Weighted Anderson clusters for the spin-(1, ½, 1) Heisenberg chain of linked triangles

Each cell n ∈ ℤ has spins aₙ, bₙ and cₙ of lengths 1, ½ and 1 (ħ = 1), and

H = Σₙ [aₙ·bₙ + bₙ·cₙ + aₙ·cₙ + cₙ·aₙ₊₁].

Bound the ground-state energy per cell, e, by sharing each coupling among its copies in a finite cluster, equally and then optimally.

Gaps come from the printed, rounded bounds.

If the translates of K add up to H, then e is at least K's lowest level. All bounds are verified and rounded outwards. On the consecutive sites a₁, b₁, c₁, a₂ (written a₁…a₂), equal shares give

K = a₁·b₁ + b₁·c₁ + a₁·c₁ + c₁·a₂.

For total spin ½, with a₁ + b₁ and a₁ + b₁ + c₁ of lengths (½, ½), (3/2, ½), (½, 3/2) or (3/2, 3/2), the matrix is [[−10/3, 0, √2/3, 0], [0, −4/3, 0, √5/3], [√2/3, 0, −13/6, 0], [0, √5/3, 0, −7/6]]. The sectors of K begin at −3.5 for total spin ½ (4 multiplets), −3 for 3/2 (5), −0.5 for 5/2 (3) and 3 for 7/2 (1). So e ≥ −3.5.

On a₁…b₂, equal shares give

K = (1/2) (a₁·b₁ + a₂·b₂) + b₁·c₁ + a₁·c₁ + c₁·a₂.

The sectors of K begin at −3.443 for total spin 0 (4 multiplets), −3.6553 for 1 (9), −3.055 for 2 (8), −0.537 for 3 (4) and 3 for 4 (1). So e ≥ −3.656.

The lowest multiplet has ⟨a₁·b₁⟩ = 0.50 and ⟨a₂·b₂⟩ = −0.88. To first order, moving part of a positive coupling to a copy with a higher mean raises the level. Optimizing and rounding gives

K = 0.65 a₁·b₁ + 0.35 a₂·b₂ + b₁·c₁ + a₁·c₁ + c₁·a₂.

For total spin 0, with a₁ + b₁ and a₁ + b₁ + c₁ of lengths (½, ½), (3/2, ½), (½, 3/2) or (3/2, 3/2), the matrix is [[−10/3, 0, √2/3, 0], [0, −223/120, 0, √5/3], [√2/3, 0, −197/120, 0], [0, √5/3, 0, −7/6]]. The sectors of K begin at −3.456 for total spin 0, −3.450 for 1, −3.035 for 2, −0.524 for 3 and 3 for 4. So e ≥ −3.456.

Matrix-product states of bond dimension χ give e ≤ −2.846 (χ = 2), −2.987 (χ = 4), −3.027 (χ = 8), −3.043 (χ = 16) and −3.045 (χ = 32 to 48). For 9 of the 18 clusters tried, picked by their results, the table has the lower bound with equal shares, that level's total spin, and the bound with optimized shares. A gap is the distance to −3.045 as a fraction of |e| ≈ 3.045.

cluster | spins | states | equal shares | total spin | gap | optimized | gap | time
a₁…a₂ | 4 | 54 | −3.5 | ½ | 15% | −3.5 | 15% | 0.01 s
c₁…a₃ | 5 | 162 | −3.240 | ½ | 6.4% | −3.240 | 6.4% | 0.02 s
b₁…a₃ | 6 | 324 | −3.832 | 0 | 26% | −3.240 | 6.4% | 0.04 s
b₁…b₃ | 7 | 648 | −3.894 | ½ | 28% | −3.237 | 6.3% | 0.04 s
a₁…a₃ | 7 | 972 | −3.329 | 0 | 9.3% | −3.136 | 3.0% | 0.08 s
c₁…c₃ | 7 | 972 | −3.329 | 0 | 9.3% | −3.136 | 3.0% | 0.08 s
c₁…a₄ | 8 | 2916 | −3.193 | 0 | 4.9% | −3.129 | 2.8% | 0.2 s
b₁…a₄ | 9 | 5832 | −3.504 | ½ | 15% | −3.127 | 2.7% | 0.3 s
a₁…a₄ | 10 | 17496 | −3.225 | ½ | 5.9% | −3.091 | 1.5% | 1 s

So −3.091 ≤ e ≤ −3.045. The lower bound comes from the row a₁…a₄, by a separate certificate that is not printed. The cluster b₁…b₃, which cuts a₁·b₁, a₁·c₁ on the left and b₃·c₃, a₃·c₃ on the right, leaves an optimized gap of 0.192, which is 2.1 times the 0.091 of a₁…a₃, which cuts c₀·a₁ on the left and a₃·b₃, a₃·c₃ on the right. On c₁…a₄ optimizing gains 0.064. With the rest kept equal, reweighting aₙ·bₙ alone recovers 49% of the unrounded gain; bₙ·cₙ alone, 49%; aₙ·cₙ alone, under 0.1%; cₙ·aₙ₊₁ alone, 87% (separate gains need not add up).

On a₁…a₄, the rounded shares below, listed from left to right, prove e ≥ −3.094. This cluster's −3.091 in the table above uses the shares before rounding. At the optimum, some state of the lowest level gives all copies of a term one mean. The means are uncertified.

term | copies' means at equal shares | new shares | common mean at the optimum | trial state
aₙ·bₙ | −1.00, −0.03, −0.86 | 0.08, 0.52, 0.4 | −0.326 | −0.271
bₙ·cₙ | 0.31, −0.42, 0.19 | 0.13, 0.53, 0.34 | −0.237 | −0.271
aₙ·cₙ | −1.25, −1.20, −0.82 | 0.11, 0.52, 0.37 | −1.099 | −1.143
cₙ·aₙ₊₁ | −1.46, −1.30, −1.83 | 0.35, 0.51, 0.14 | −1.428 | −1.361

Periodic rings have the uncertified energies per cell −3.2400 for 2 cells (below [−3.091, −3.045]) and −3.0826 for 3 (inside).

With coupling J on cₙ·aₙ₊₁, the cluster a₁…b₂ has these rounded best shares. The upper bounds use χ ≤ 16.

J | equal-share bound | shares of aₙ·bₙ | e ≥ | e ≤
0.25 | −2.862 | 0.9, 0.1 | −2.343 | −2.194
0.5 | −3.069 | 0.75, 0.25 | −2.711 | −2.436
1.5 | −4.364 | 0.6, 0.4 | −4.268 | −3.815
2 | −5.140 | 0.52, 0.48 | −5.115 | −4.693